Local energies of the spin-(3/2, 1) XX chain with a field along z

Each cell n ∈ ℤ has spins aₙ and bₙ of lengths 3/2 and 1 (ħ = 1), and

H = Σₙ [aˣₙbˣₙ + aʸₙbʸₙ + bˣₙaˣₙ₊₁ + bʸₙaʸₙ₊₁ − 2 (aᶻₙ + bᶻₙ)].

Bound the ground-state energy per cell, e, by Barta's inequality with Jastrow functions.

Bounds are rounded outwards (lower ones down, upper ones and ⟨H⟩ up). Gaps come from the printed bounds.

Turning every aₙ by π about z leaves no positive off-diagonal element. The ground state is then nonnegative, so for any ψ > 0, e is an average of the local energy Hψ/ψ per cell over configurations, and at least its minimum. For spins of length s and z component m, put ψ = φ Π √binomial(2s, s + m). A step from m to m ± 1 then contributes s ∓ m in place of a square root. A pattern lists the sites in the order a₁, b₁, a₂, … and repeats. In patterns, +, 0 and − are m = 1, 0 and −1. Single and double arrows are m = ±½ and ±3/2.

For φ = 1 the local energy is −5 on ⇑+, −6 on ⇑0, −7 on ⇑− and −4 on ↑0, and a search of all patterns finds nothing lower than −7.

For φ = Πₙ u^((aᶻₙ)²) v^((bᶻₙ)²), lowering aᶻₙ and raising bᶻₙ multiplies φ by u^(−2aᶻₙ + 1) v^(2bᶻₙ + 1); lowering bᶻₙ and raising aᶻₙ₊₁, by u^(2aᶻₙ₊₁ + 1) v^(−2bᶻₙ + 1) (with the values before the move).

pattern | local energy | at u = 5/4, v = 5/4
⇑+ | −5 | −5.0000
⇑0 | −3 − 3u⁻²v | −5.4000
⇑− | −1 − 6u⁻²v⁻¹ | −4.0720
↑+ | −3 − 2u²v⁻¹ | −5.5000
↑0 | −1 − 2v − u²v | −5.4531

Each piece of the local energy depends on at most two consecutive spins, so a configuration is a path through overlapping words, and the lowest is a cycle. The table shows a few, including the lowest from a search of them all, the pattern ↑+, so e ≥ −5.5.

For φ = Πₙ u^((aᶻₙ)²) v^(2 (aᶻₙbᶻₙ + bᶻₙaᶻₙ₊₁)), lowering aᶻₙ and raising bᶻₙ multiplies φ by u^(−2aᶻₙ + 1) v^(−2bᶻₙ₋₁ + 2aᶻₙ − 2bᶻₙ + 2aᶻₙ₊₁ − 2); lowering bᶻₙ and raising aᶻₙ₊₁, by u^(2aᶻₙ₊₁ + 1) v^(−2aᶻₙ + 2bᶻₙ − 2aᶻₙ₊₁ + 2bᶻₙ₊₁ − 2).

pattern | local energy | at u = 16/15, v = 15/16
⇑+ | −5 | −5.0000
⇑0 | −3 − 3u⁻²v⁴ | −5.0368
⇑− | −1 − 6u⁻²v⁸ | −4.1468
↑+ | −3 − 2u² | −5.2756
⇑+↑+⇑0 | −11/3 − u⁻²v² − (2/3)u²v⁻² | −5.3022
⇑+↑+⇑− | −3 − 2u⁻²v⁴ − (2/3)u²v⁻² | −5.2209

With words of four spins, the search finds no cycle below the pattern ⇑+↑+⇑0, so e ≥ −5.3022.

A matrix-product state of bond dimension 32 gives e ≤ −5.160. Each row below optimizes one factor for every product of z components of its type, but for the conserved total, whose factor affects only ⟨H⟩ and is tuned for that. Distances count places in the order above. The factors printed above were simplified, so a row of the same type can do better. A gap is the distance to −5.160 as a fraction of |e| ≈ 5.160.

products | factors | e ≥ | gap | some lowest patterns | ⟨H⟩ in ψ | time without ⟨H⟩
one site, degree ≤ 2 | 3 | −5.450 | 5.6% | ⇑0, ⇑−, ↑+ | −5.095 | 0.01 s
pairs, distance ≤ 1 | 5 | −5.300 | 2.7% | ⇑+↑+⇑0, ⇑+↑+⇑− | −5.108 | 0.01 s
pairs, distance ≤ 2 | 7 | −5.225 | 1.3% | ⇑+⇑0, ⇑+↑+, ⇑+⇑0⇑0 | −5.121 | 0.07 s
pairs, distance ≤ 3 | 9 | −5.198 | 0.74% | ⇑+⇑0⇑0, ⇑+↑+⇑0, ⇑+↑+↑+ | not computed | 0.3 s
degree ≤ 4, distance ≤ 1 | 14 | −5.300 | 2.7% | ⇑+↑+⇑0 | −5.112 | 0.04 s

So local energies and that state give −5.198 ≤ e ≤ −5.160. The lower bound comes from the optimized factors of the row “pairs, distance ≤ 3”, by a separate certificate that is not printed. For comparison, locally translation-invariant density matrices on five spins give e ≥ −5.198 (0.5 s).